Raising a lower bound with many small moment matrices: the π electrons of 1,2,4-triazole with its C3–H7 bond stretched to 1.95 Å

1,2,4-triazole (C₂H₃N₃, SMILES c1nc[nH]n1, with its heavy atoms numbered from the left), with its C3–H7 bond stretched from 1.07 to 1.95 Å. Bond lengths in Å: C1–N2, C3–N4 1.35; N2–C3, C1–N5 1.31. We keep 6 electrons in 5 atom-centred combinations of RHF/6-31G orbitals, and freeze the other 30. They are 1 = p(C1), 2 = p(N2), 3 = p(C3), 4 = p(N4), 5 = p(N5).

Let a_p and b_p remove an up and a down electron from orbital p, and E_pq = a_p†a_q + b_p†b_q. Then H = Σ h_pq E_pq + ½ Σ (pq|rs) (E_pq E_rs − δ_qr E_ps) is defined by these rounded integrals, with h_pq = h_qp and (pq|rs) = (qp|rs) = (rs|pq). Any others are set to zero. That can drop small repulsion integrals, apart from their mean field, which we add to h. With that and the rounding, this H is only a model of the active space. Energies are in millihartree.
h11 = −1827, h22 = −1902, h33 = −1862, h44 = −2194, h55 = −2013, h12 = −127, h13 = −14, h14 = −18, h15 = −136, h23 = −137, h24 = −8, h25 = 2, h34 = −128, h35 = −12, h45 = −116
(11|11) = 627, (11|22) = 336, (11|33) = 231, (11|44) = 233, (11|55) = 344, (22|22) = 740, (22|33) = 345, (22|44) = 227, (22|55) = 222, (33|33) = 633, (33|44) = 336, (33|55) = 224, (44|44) = 723, (44|55) = 345, (55|55) = 736
(12|12) = 4, (15|15) = 5, (23|23) = 5, (34|34) = 4, (45|45) = 3
(11|12) = −7, (11|14) = 3, (11|15) = −8, (11|24) = 2, (11|25) = 2, (11|35) = 2, (11|45) = −2, (22|12) = −11, (22|13) = 4, (22|14) = 2, (22|15) = −5, (22|23) = −13, (22|24) = 7, (22|25) = 6, (22|34) = −4, (33|14) = 2, (33|23) = −8, (33|24) = 2, (33|34) = −6, (33|35) = 3, (33|45) = −2, (44|14) = 4, (44|15) = −2, (44|23) = −4, (44|24) = 7, (44|34) = −9, (44|35) = 4, (44|45) = −9, (55|12) = −5, (55|14) = 4, (55|15) = −13, (55|24) = 2, (55|25) = 7, (55|35) = 6, (55|45) = −9

E₀ is the lowest energy of this finite-basis H for 6 electrons with total spin 0. ⟨H⟩ is linear in the moments γ_pq = ⟨E_pq⟩ and Γ(pq|rs) = ⟨E_pq E_rs⟩ − δ_qr γ_ps, the spin-free one- and two-electron reduced density matrices (RDMs). As H is real, we can take the state to be real, with γ_pq = γ_qp and Γ(pq|rs) = Γ(rs|pq) = Γ(qp|sr). Minimizing ⟨H⟩ over all values of the moments that meet a chosen set of necessary conditions is a semidefinite program, and gives a lower bound (the variational 2-RDM method, or bootstrap).

Our operators are the excitations E_pq, the triplet excitations M_pq = √6 b_p†a_q, the singlet pairs S_pq = b_q a_p + b_p a_q, the triplet pairs T_pq = √6 a_q a_p, the hole pairs S† and T†, and c_p = √2 a_p and c†. The square roots only clear fractions. Averaging a state over all directions of its spin leaves γ and Γ unchanged, so we always do so, for trial states too. Then γ and Γ determine the averages of our operators' products. Normal ordering gives
⟨E_pq†E_rs⟩ = δ_pr γ_qs + Γ(qp|rs)

The N-representability conditions that we impose are:
- Sum rules, two for the number of electrons and one for the total spin: Σ γ_pp = 6, Σ_r Γ(pq|rr) = 5γ_pq and Σ_r Γ(pr|rq) = −γ_pq.
- Box bounds: 0 ≤ γ_pp ≤ 2, 0 ≤ Γ(pp|qq) ≤ 4, and any other γ is within ±1 and Γ within ±2.
- ⟨A†A⟩ ≥ 0 for each single operator A above.
- The square O†O has ⟨O†O⟩ ≥ 0 for every real combination O of the operators in a chosen basis, so that their moment matrix ⟨A†B⟩ is positive semidefinite. It has a block for each type of operator, and the constant 1 counts as type E. Complete blocks give the P (S, T), Q (S†, T†) and G (E, M) conditions.

This H is small enough to diagonalize, so we do that first. To make a trial state, we take the main kets of the exact lowest state, and optimize and round their amplitudes. This trial state, which we don't normalize, gives an upper bound. In its kets, pq creates the singlet pair a_p†b_q† + a_q†b_p†, and pp creates a_p†b_p†.
ψ = 50|15 22 44⟩ + 46|15 23 44⟩ + 42|22 44 55⟩ + 35|11 23 44⟩ + 34|22 34 55⟩ + 34|23 44 55⟩ + 25|15 33 44⟩ + 24|11 22 44⟩ − 24|11 25 44⟩ + 24|12 44 55⟩ + 24|15 22 34⟩ − 24|22 35 44⟩ − 23|11 35 44⟩ + 23|12 34 55⟩ − 22|24 33 55⟩ + 21|11 33 45⟩ + 20|11 33 44⟩ − 20|15 24 33⟩ − 19|12 35 44⟩ − 18|14 33 55⟩ − 17|14 23 55⟩ − 16|14 22 55⟩ + 15|11 23 45⟩ + 15|12 33 55⟩ − 14|11 25 34⟩ − 14|13 22 44⟩ + 14|13 44 55⟩ + 13|12 33 45⟩ + 13|33 44 55⟩ − 12|11 24 33⟩ + 12|11 34 55⟩ + 12|22 33 55⟩ + 11|12 33 44⟩ + 11|25 33 44⟩ + 10|11 22 34⟩ + 9|11 22 45⟩ + 9|11 33 55⟩ + 9|22 33 45⟩ − 7|11 25 33⟩ + 7|11 44 55⟩ − 7|13 22 45⟩ − 7|13 22 55⟩ + 7|15 22 33⟩ + 6|11 24 55⟩ + 5|11 23 55⟩ + 4|14 22 33⟩
Its energy is U ≈ −7892.777, and its correlation energy, counted from the determinant of its most occupied natural orbitals, is 59. The orbitals hold 1.02, 1.19, 0.98, 1.59 and 1.21 electrons, each rounded separately. By the gap we mean U minus the lower bound, and by a gain or loss a rise or fall of the lower bound. We also solve with complete blocks beforehand, and use that bound and E₀ to judge our progress and decide when to stop.

We start with these operators in the basis:
Complete blocks: S, S†, T, T†
The bound is then −7953.1.

Small matrices are cheaper than large ones, so instead of enlarging that basis we now choose small sets of operators of one type, and require each set's own moment matrix to be positive semidefinite. Sets may overlap. A step can start a new set, extend one, or merge two, and its cost is the number of new entries below the diagonal. At each step we look for moves that would rule out the current minimizer, and shortlist them by cheap estimates that use ψ. We try each candidate by solving again, and keep the one that gains most for its cost. Those that we show or work through are picked afterwards: the best of each sort of move, and a random sample of the others. Choices are made before rounding, and ties or very near ties are broken arbitrarily. Gains, losses and computed bounds follow from the rounded gaps, so a very small gain or loss shows as zero. Moments, matrix entries, weights and other diagnostics are each rounded from unrounded values, so they can disagree in the last digits, or show as zero when small. Numbers are computed in floating point unless they are called proved. Proved bounds are rounded outwards, and the windows between them come from the printed numbers, as do percentages. By the minimizer we mean the optimal moments, taken near their analytic centre if they aren't unique.

The dual solution is a certificate: it writes ⟨H⟩ as the bound plus nonnegative terms, such as weighted squares. A term's slack is its value in ψ, so the slacks add up to the gap and show where the bound, or ψ, falls short. In a tight certificate, an operator's square can therefore have a large weight only if the operator nearly annihilates ψ. A certificate's split into squares isn't unique, so squares that we quote in different places can come from different splits.

Step 1. The gap is 60.3. We try 18 candidates, and show 4.
Slack in each block or other part of the certificate, leaving out any that rounds to zero: S 13, S† 15, T 1, T† 31.
The minimizer has Γ(13|31) = −0.854 (−0.59 in ψ; coefficient 0 in ⟨H⟩), γ11 = 1.043, γ15 = 0.68, γ55 = 1.22, Γ(12|21) = 0.03, Γ(12|25) = −0.58, Γ(12|31) = −0.476, Γ(13|25) = −0.125 and Γ(25|52) = −0.94. For O = E31 + 0.4 E21 + 0.3 E25,
⟨O†O⟩ = [γ11 + Γ(13|31)] + 0.16[γ11 + Γ(12|21)] + 0.09[γ55 + Γ(25|52)] + 0.8Γ(12|31) + 0.6Γ(13|25) + 0.24[γ15 + Γ(12|25)] = 0.189 + 0.172 + 0.025 − 0.381 − 0.075 + 0.024 = −0.046, against 0.18 in ψ.
candidate | a violated O | ⟨O†O⟩ | in ψ | cost | gain
start {E12, E52} | E52 + 0.5 E12 | −0.059 | 0.13 | 1 | 1.4
start {E15, E24, E25} | E25 − 0.5 E24 + 0.2 E15 | −0.061 | 0.28 | 3 | 0.8
start {E21, E25, E31} | E31 + 0.4 E21 + 0.3 E25 | −0.046 | 0.18 | 3 | 0.7
start {E31, E35, E42} | E31 − 0.5 E35 + 0.4 E42 | −0.16 | 0.11 | 3 | 6.6
We start {E31, E35, E42}.

Step 2. The gap is 53.7. We try 18 candidates, and show 6.
Terms with most slack, taking at most one from each block: the square of T12† + 0.85 T45† − 0.82 T15† + 0.45 T23† + … with weight 25 has 15; the square of S23† − 0.91 S12† − 0.9 S34† + 0.75 S44† + … with weight 17 has 9; the square of E31 − 0.54 E35 + 0.43 E42 with weight 59 has 6.
The minimizer has Γ(22|55) = 1.67 (1.45 in ψ) and Γ(23|55) = 0.65 (0.82 in ψ; coefficient 0 in ⟨H⟩). For A = E22, B = E55 and C = E23,
⟨A†A⟩ = γ22 + Γ(22|22) = 1.67
⟨A†B⟩ = Γ(22|55) = 1.667, ⟨B†B⟩ = γ55 + Γ(55|55) = 1.75
⟨A†C⟩ = γ23 + Γ(22|23) = 1.05, ⟨B†C⟩ = Γ(23|55) = 0.65, ⟨C†C⟩ = γ33 + Γ(23|32) = 1.16
So O = A − 0.8B − 0.5C has ⟨O†O⟩ = −0.12, against 0.39 in ψ.
candidate | a violated O | ⟨O†O⟩ | in ψ | cost | gain
add E21 to {E31, E35, E42} | E31 + 0.4 E42 + 0.3 E21 − 0.3 E35 | −0.027 | 0.063 | 3 | 1.0
add E34 to {E31, E35, E42} | E31 − 0.53 E35 + 0.4 E42 + 0.06 E34 | −0.0030 | 0.10 | 3 | 0.2
add E41 to {E31, E35, E42} | E41 − 0.9 E42 + 0.2 E35 | −0.056 | 0.11 | 3 | 1.6
start {E22, E23, E55} | E22 − 0.8 E55 − 0.5 E23 | −0.12 | 0.39 | 3 | 0.5
start {E22, E54, E55} | E55 − 0.9 E22 − 0.5 E54 | −0.12 | 0.55 | 3 | 0.3
start {E41, E42} | E41 − 0.9 E42 | −0.038 | 0.16 | 1 | 0.2
We add E41 to {E31, E35, E42}.

Step 3. The gap is 52.1. We try 18 candidates, and show 8.
candidate | a violated O | ⟨O†O⟩ | in ψ | cost | gain
add E43 to {E31, E35, E41, E42} | E31 + E42 − 0.7 E41 − 0.6 E35 − 0.1 E43 | −0.0067 | 0.18 | 4 | 0.2
add E51 to {E31, E35, E41, E42} | E41 − 0.5 E42 + 0.3 E51 + 0.1 E35 | −0.020 | 0.043 | 4 | 0.6
start {E22, E23, E55} | E22 − 0.8 E55 − 0.4 E23 | −0.12 | 0.39 | 3 | 0.6
start {E41, E52, E53} | E52 − 0.7 E53 + 0.3 E41 | −0.093 | 0.13 | 3 | 0.6
start {E52, E53} | E52 − 0.7 E53 | −0.060 | 0.19 | 1 | 0.3
start {E52, E53, E54} | E52 − 0.6 E53 + 0.1 E54 | −0.073 | 0.16 | 3 | 0.7
start {M11, M32, M51} | M51 + 0.5 M11 − 0.5 M32 | −0.074 | 0.28 | 3 | 0.0
start {M32, M41, M55} | M41 + 0.6 M32 + 0.4 M55 | −0.056 | 0.37 | 3 | 0.0
We start {E52, E53}.

Step 4. The gap is 51.8. We try 18 candidates, and show 7.
The minimizer has Γ(13|31) = −0.797 (−0.59 in ψ; coefficient 0 in ⟨H⟩), Γ(13|35) = −0.246 (−0.31 in ψ; coefficient 0 in ⟨H⟩), γ11 = 1.040, γ15 = 0.666, γ55 = 1.218, Γ(13|45) = −0.185, Γ(35|53) = −0.366, Γ(35|54) = −0.569 and Γ(45|54) = −0.687. For O = E31 − 0.8 E35 − 0.5 E45,
⟨O†O⟩ = [γ11 + Γ(13|31)] + 0.64[γ55 + Γ(35|53)] + 0.25[γ55 + Γ(45|54)] − 1.6[γ15 + Γ(13|35)] − Γ(13|45) + 0.8Γ(35|54) = 0.243 + 0.545 + 0.133 − 0.672 + 0.185 − 0.455 = −0.021, against 0.19 in ψ.
candidate | a violated O | ⟨O†O⟩ | in ψ | cost | gain
merge {E31, E35, E41, E42} and {E52, E53} | E52 + 0.8 E41 − 0.7 E42 − 0.7 E53 | −0.12 | 0.22 | 8 | 2.4
add E22 to {E31, E35, E41, E42} | E41 − 0.9 E42 + 0.2 E35 + 0.1 E22 | −0.013 | 0.10 | 4 | 0.4
add E45 to {E31, E35, E41, E42} | E31 − 0.8 E35 − 0.5 E45 | −0.021 | 0.19 | 4 | 0.3
add E41 to {E52, E53} | E52 − 0.6 E53 + 0.3 E41 | −0.025 | 0.14 | 2 | 0.3
add E43 to {E52, E53} | E52 − 0.9 E53 − 0.3 E43 | −0.034 | 0.18 | 2 | 0.4
add E54 to {E52, E53} | E52 − 0.6 E53 + 0.2 E54 | −0.023 | 0.15 | 2 | 0.4
start {E22, E23, E55} | E22 − 0.8 E55 − 0.4 E23 | −0.15 | 0.39 | 3 | 0.8
We merge {E31, E35, E41, E42} and {E52, E53}.

Step 5. The gap is 49.4. We try 18 candidates, and show 5.
candidate | a violated O | ⟨O†O⟩ | in ψ | cost | gain
add E13 to {E31, E35, E41, E42, E52, E53} | E52 − 0.9 E53 + 0.8 E41 − 0.6 E13 − 0.6 E42 | −0.036 | 0.29 | 6 | 1.3
add E33 to {E31, E35, E41, E42, E52, E53} | E52 − 0.6 E53 + 0.5 E41 + 0.3 E31 + 0.2 E33 | −0.0092 | 0.14 | 6 | 0.5
add E54 to {E31, E35, E41, E42, E52, E53} | E52 − 0.7 E53 + 0.6 E41 − 0.4 E42 + 0.2 E54 | −0.017 | 0.12 | 6 | 0.9
start {E13, E22, E55} | E22 − E55 − 0.4 E13 | −0.061 | 0.90 | 3 | 0.1
start {E22, E23, E55} | E22 − 0.8 E55 − 0.4 E23 | −0.20 | 0.39 | 3 | 1.2
We start {E22, E23, E55}.

Step 6. The gap is 48.2. We try 18 candidates, and show 5.
candidate | a violated O | ⟨O†O⟩ | in ψ | cost | gain
merge {E31, E35, E41, E42, E52, E53} and {E22, E23, E55} | E22 − 0.8 E31 − 0.7 E55 + 0.6 E35 − 0.4 E23 | −0.21 | 0.63 | 18 | 8.8
add E11 to {E22, E23, E55} | E22 − 0.8 E55 − 0.5 E23 + 0.2 E11 | −0.031 | 0.40 | 3 | 0.4
add E12 to {E22, E23, E55} | E22 − 0.8 E55 − 0.4 E23 + 0.2 E12 | −0.050 | 0.32 | 3 | 0.7
add E24 to {E22, E23, E55} | E22 − 0.7 E55 − 0.5 E23 + 0.3 E24 | −0.046 | 0.26 | 3 | 0.8
add E54 to {E22, E23, E55} | E22 − 0.9 E55 − 0.5 E23 + 0.5 E54 | −0.26 | 0.34 | 3 | 3.5
We add E54 to {E22, E23, E55}.

Step 7. The gap is 44.7. We try 20 candidates, and show 7.
candidate | a violated O | ⟨O†O⟩ | in ψ | cost | gain
merge {E31, E35, E41, E42, E52, E53} and {E22, E23, E54, E55} | E22 − 0.8 E55 − 0.6 E23 − 0.6 E31 + 0.6 E35 + 0.4 E54 | −0.12 | 0.51 | 24 | 9.4
add E14 to {E31, E35, E41, E42, E52, E53} | E52 + 0.8 E41 − 0.8 E53 − 0.5 E42 + 0.3 E31 − 0.2 E14 | −0.025 | 0.13 | 6 | 0.6
add E34 to {E22, E23, E54, E55} | E22 − 0.7 E55 − 0.6 E23 + 0.5 E54 − 0.2 E34 | −0.026 | 0.21 | 4 | 0.7
add E35 to {E22, E23, E54, E55} | E22 − 0.8 E55 − 0.6 E23 + 0.5 E54 + 0.3 E35 | −0.048 | 0.29 | 4 | 1.2
add E43 to {E22, E23, E54, E55} | E55 − 0.9 E22 + 0.6 E23 − 0.6 E43 − 0.6 E54 | −0.15 | 0.26 | 4 | 2.6
start {E12, E13, E14} | E13 − 0.6 E14 − 0.3 E12 | −0.026 | 0.14 | 3 | 0.2
start {M32, M41, M45} | M41 − 0.6 M45 + 0.5 M32 | −0.041 | 0.12 | 3 | 0.1
We add E43 to {E22, E23, E54, E55}.

Step 8. The gap is 42.1. We try 19 candidates, and show 8.
Slack by part: E 12.1, S 5.6, S† 15.5, T† 8.9.
candidate | a violated O | ⟨O†O⟩ | in ψ | cost | gain
merge {E31, E35, E41, E42, E52, E53} and {E22, E23, E43, E54, E55} | E55 − 0.8 E22 − 0.6 E54 + 0.5 E23 + 0.5 E42 − 0.5 E43 | −0.068 | 0.18 | 30 | 8.7
add E54 to {E31, E35, E41, E42, E52, E53} | E52 + 0.8 E41 − 0.8 E53 − 0.5 E42 + 0.3 E31 + 0.2 E54 | −0.021 | 0.12 | 6 | 0.3
add E13 to {E22, E23, E43, E54, E55} | E13 + 0.7 E23 − 0.6 E43 − 0.5 E22 + 0.4 E55 | −0.16 | 0.19 | 5 | 3.1
add E24 to {E22, E23, E43, E54, E55} | E22 − E55 − 0.66 E23 + 0.6 E54 + 0.44 E43 + 0.2 E24 | −0.013 | 0.26 | 5 | 0.3
add E35 to {E22, E23, E43, E54, E55} | E22 − E55 − 0.6 E23 + 0.6 E54 + 0.5 E43 + 0.3 E35 | −0.047 | 0.28 | 5 | 1.3
add E42 to {E22, E23, E43, E54, E55} | E55 − 0.8 E22 − 0.6 E54 + 0.5 E23 + 0.5 E42 − 0.5 E43 | −0.068 | 0.18 | 5 | 1.9
start {E13, E23, E43} | E13 + 0.6 E23 − 0.6 E43 | −0.043 | 0.087 | 3 | 0.2
start {M32, M41, M45} | M41 − 0.6 M45 + 0.5 M32 | −0.031 | 0.12 | 3 | 0.0
We add E13 to {E22, E23, E43, E54, E55}.

Step 9. The gap is 39.0. We try 19 candidates, and show 7.
The minimizer has Γ(25|53) = −0.240 (−0.33 in ψ; coefficient 0 in ⟨H⟩), Γ(34|53) = −0.541 (−0.45 in ψ; coefficient 0 in ⟨H⟩), Γ(25|52) = −0.846 (−0.77 in ψ; coefficient 0 in ⟨H⟩), γ22 = 1.180, γ23 = 0.643, γ33 = 1.024, Γ(25|43) = −0.241, Γ(34|43) = −0.34 and Γ(35|53) = −0.451. For O = E53 − 0.8 E52 + 0.5 E43,
⟨O†O⟩ = [γ33 + Γ(35|53)] + 0.64[γ22 + Γ(25|52)] + 0.25[γ33 + Γ(34|43)] − 1.6[γ23 + Γ(25|53)] + Γ(34|53) − 0.8Γ(25|43) = 0.573 + 0.214 + 0.171 − 0.645 − 0.541 + 0.193 = −0.035, against 0.13 in ψ.
candidate | a violated O | ⟨O†O⟩ | in ψ | cost | gain
merge {E31, E35, E41, E42, E52, E53} and {E13, E22, E23, E43, E54, E55} | (no short one found with round coefficients and a sizeable violation) | – | – | 36 | 7.2
add E43 to {E31, E35, E41, E42, E52, E53} | E53 − 0.8 E52 + 0.5 E43 | −0.035 | 0.13 | 6 | 0.5
add E55 to {E31, E35, E41, E42, E52, E53} | E31 + 0.7 E42 − 0.6 E35 + 0.25 E52 + 0.14 E55 | −0.0063 | 0.085 | 6 | 0.2
add E14 to {E13, E22, E23, E43, E54, E55} | E13 − 0.9 E14 − 0.8 E54 − 0.7 E43 + 0.3 E23 + 0.3 E55 | −0.10 | 0.13 | 6 | 2.4
add E42 to {E13, E22, E23, E43, E54, E55} | E55 − 0.8 E22 − 0.6 E54 + 0.5 E23 + 0.5 E42 − 0.5 E43 | −0.048 | 0.18 | 6 | 1.1
add E53 to {E13, E22, E23, E43, E54, E55} | E53 + 0.9 E43 + 0.7 E13 + 0.4 E54 − 0.3 E55 | −0.020 | 0.084 | 6 | 0.2
start {M32, M41, M45} | M41 − 0.6 M45 + 0.5 M32 | −0.021 | 0.12 | 3 | 0.0
We add E14 to {E13, E22, E23, E43, E54, E55}.

Steps 10 to 17, showing only what we keep:
step | gap | choice | cost | gain
10 | 36.6 | add E41 to {E13, E14, E22, E23, E43, E54, E55} | 7 | 1.3
11 | 35.3 | add E44 to {E13, E14, E22, E23, E41, E43, E54, E55} | 8 | 1.0
12 | 34.3 | add E32 to {E13, E14, E22, E23, E41, E43, E44, E54, E55} | 9 | 2.6
13 | 31.7 | add E34 to {E13, E14, E22, E23, E32, E41, E43, E44, E54, E55} | 10 | 2.4
14 | 29.32 | start {M11, M21, M51} | 3 | 0.73
15 | 28.59 | add M42 to {M11, M21, M51} | 3 | 1.23
16 | 27.36 | add M41 to {M11, M21, M42, M51} | 4 | 0.64
17 | 26.72 | add E35 to {E13, E14, E22, E23, E32, E34, E41, E43, E44, E54, E55} | 11 | 1.25

We stop here to keep the program small. We end with 3 sets and 91 entries, for which the bound is −7918.25 and the gap is 25.47:
set | loss if removed
E31, E35, E41, E42, E52, E53 | 0.50
E13, E14, E22, E23, E32, E34, E35, E41, E43, E44, E54, E55 | 23.9
M11, M21, M41, M42, M51 | 3.08
Merging all the sets of each type would take 130 entries and leave a gap of 21.73.

Completing every block, which gives all of P, Q and G, would leave a gap of 5.99. Adding the T1 and T2 conditions as well, ⟨O†O + OO†⟩ ≥ 0 for every cubic O, would leave 1.331.

The sum-of-squares certificate for the conditions that we chose, rounded to rational numbers and verified in exact arithmetic, proves E₀ ≥ −7918.25. These are some of its main squares:
weight | operator | slack
91 | S11† + 0.49 S15† + 0.39 S12† − 0.14 S55† + … | 1.4
81 | S33† + 0.47 S34† + 0.42 S23† − 0.3 S24† + … | 1.0
74 | E22 + 0.63 E43 − 0.62 E55 − 0.54 E23 + … | 5.2
46 | S33 − 0.75 S34 − 0.62 S23 + 0.31 S44 + … | 1.3
34 | S15 − 0.82 S55 − 0.62 S11 + 0.41 S45 + … | 1.6
17 | M51 + 0.95 M11 + 0.88 M21 − 0.44 M41 + … | 1.9
The operator S11† + 1.1 S15† puts an electron into the bonding combination of p(C1) and p(N5), φ1 + 1.1φ5 (where φ_p is orbital p), which already holds 1.85 electrons. So its square averages to only 0.23 in ψ, against 0.68 for S11† alone.
The operator S33† + 1.7 S34† puts an electron into the bonding combination of p(C3) and p(N4), φ3 + 1.7φ4, which already holds 1.91 electrons. So its square averages to only 0.25 in ψ, against 0.77 for S33† alone.
To see why E22 and E55 go together, note that E22|15 23 44⟩ = E55|15 23 44⟩. So this ket of ψ is annihilated by E22 − E55. Its square averages to 0.68 in ψ, against 1.8 for E22 alone.

With the trial state, we have proved −7918.25 ≤ E₀ ≤ −7892.77, a window of 25.48, or 43% of ψ's correlation energy. Our earlier diagonalization gave E₀ ≈ −7894.09, so the lower bound is off by 24.16 and the upper by 1.32.